Bounds on the charge gap of a C₁₂H₁₂ non-Kekulé diradical with one pentagon in the Hubbard model

The molecule is C₁₂H₁₂, with the SMILES [CH2]C=CC=C1C=CC=C1C([CH2])=C. Its 12 carbons, numbered in that order, have one π orbital each, and the 12 bonds are 1–2–…–11, 5–9 and 10–12. The Hamiltonian is H = −t Σ hᵢⱼ + U Σ nᵢ↑nᵢ↓, where hᵢⱼ = Σσ (c†ᵢσ cⱼσ + h.c.) hops along a bond. Here t = 1 and U = 8, so energies are in units of t.

E(N) is the lowest energy of this finite lattice model with N π electrons and any spin. We bound Δ = E(13) + E(11) − 2E(12), the model's ionization energy less its electron affinity.

Bounds are rounded outwards (lower ones down, upper ones up). Differences and percentages come from the printed numbers.

The Hückel levels are −2.3174, −1.6963, −1.4890, −1, −0.5187, −0.3029, 0, 0.5930, 1.2240, 1.5278, 1.7996 and 2.1798, so 12 free electrons close a shell below a gap of 0.3029. Atom by atom, the frontier orbitals are (0.50, 0.15, −0.46, −0.29, 0.37, 0.16, −0.32, −0.26, 0.24, −0.04, −0.13, −0.13) at −0.3029 and (0, 0, 0, 0, 0, 0, 0, 0, 0, 0, 0.71, −0.71) at 0.

energy | N = 11 | N = 12 | N = 13 | second difference
free electrons | −14.3457 | −14.6486 | −14.6486 | 0.3029
least interaction energy | 0 | 0 | 8 | 8
best determinant found (upper bounds) | −3.956 | −2.721 | 3.989 | 5.475
Lanczos vector (upper bounds) | −5.434 | −3.720 | 2.262 | 4.268

The Lanczos vectors have spins 3/2, 0 and 1/2. To prove Δ > 0, lower bounds on E(11) and E(13) must add up to more than 2×(−3.720) = −7.440. For each N we minimize ⟨H⟩ over moments for which ⟨A†B⟩ is a positive semidefinite matrix and ⟨A†(Σnᵢ − N)⟩ = 0, averaging over the symmetry (11↔12), and verify the dual solution in interval arithmetic. For N = 11 and 13 every multiplet has a member with total Sᶻ = ½, so that is fixed too. Rung 0 draws A and B from 1, cᵢσ, nᵢ, nᵢ↑nᵢ↓, cᵢ↑cᵢ↓ and the spins Sᵢ, and each later rung adds a family, all together with adjoints, spin-rotated images and i ↔ j.

rung | added | most moments | seconds | E(11) ≥ | E(12) ≥ | E(13) ≥ | Δ ≥ | Δ ≤
0 | – | 758 | 1.2 | −14.229 | −14.238 | −6.648 | −13.437 | 25.304
1 | nᵢ↓cᵢ↑ on the 12 atoms | 1092 | 2.2 | −7.320 | −5.099 | 0.644 | 0.764 | 7.026
2 | Sᶻᵢcⱼ↑ + S⁻ᵢcⱼ↓ on the 12 bonds | 2352 | 14 | −6.412 | −4.332 | 1.505 | 2.533 | 5.492
3 | nᵢcⱼ↑ on the 12 bonds | 4297 | 69 | −6.309 | −4.321 | 1.610 | 2.741 | 5.470

Rung 1 is the first to prove Δ > 0. By the last, 12 electrons are favoured over both 11 and 13 for every chemical potential between −3.720 + 6.309 = 2.589 and 1.610 + 3.720 = 5.330. From rung 1 on, the interaction provably widens the free gap of 0.3029. Rung 3 shows that the determinants' 5.475 is too high. The last brackets on the three energies are 0.875, 0.601 and 0.652 wide, which makes that on Δ 2.729 wide, or 64% of the trial states' |Δ|.

Rung 2 gives these bounds when it is told less about the sector.

rung 2 with | E(11) ≥ | E(12) ≥ | E(13) ≥ | Δ ≥ | Δ ≤
no condition on Sᶻ | −6.434 | −4.332 | 1.476 | 2.482 | 5.492
only ⟨Σnᵢ⟩ = N | −6.434 | −4.332 | 1.476 | 2.482 | 5.492

These are some of the last rung's uncertified moments, with the symmetry-averaged trial states' in brackets.

moment | N = 11 | N = 12 | N = 13
⟨n₁⟩ | 0.967 (0.990) | 1.000 (1.000) | 1.026 (1.005)
⟨n₂⟩ | 0.940 (0.979) | 1.000 (1.000) | 1.049 (1.011)
⟨n₃⟩ | 0.914 (0.947) | 1.000 (1.000) | 1.072 (1.035)
⟨n₄⟩ | 0.897 (0.908) | 1.000 (1.000) | 1.090 (1.058)
⟨n₅⟩ | 0.859 (0.823) | 1.000 (0.998) | 1.152 (1.194)
⟨n₆⟩ | 0.910 (0.885) | 1.000 (1.001) | 1.106 (1.140)
⟨n₇⟩ | 0.923 (0.905) | 0.999 (1.000) | 1.100 (1.131)
Σ⟨nᵢ↑nᵢ↓⟩ | 0.343 (0.347) | 0.453 (0.416) | 1.358 (1.377)

For other values of U rung 2 gives:

U | E(11) | E(12) | E(13) | Δ ≥ | trial Δ | Δ ≤
1 | [−12.105, −11.966] | [−11.930, −11.733] | [−11.523, −11.454] | −0.162 | 0.046 | 0.440
2 | [−10.536, −10.082] | [−9.926, −9.522] | [−8.884, −8.676] | −0.376 | 0.286 | 1.094
4 | [−8.479, −7.715] | [−7.162, −6.505] | [−4.685, −4.182] | −0.154 | 1.113 | 2.427
16 | [−4.893, −3.937] | [−2.304, −1.938] | [11.085, 11.897] | 10.068 | 11.836 | 12.568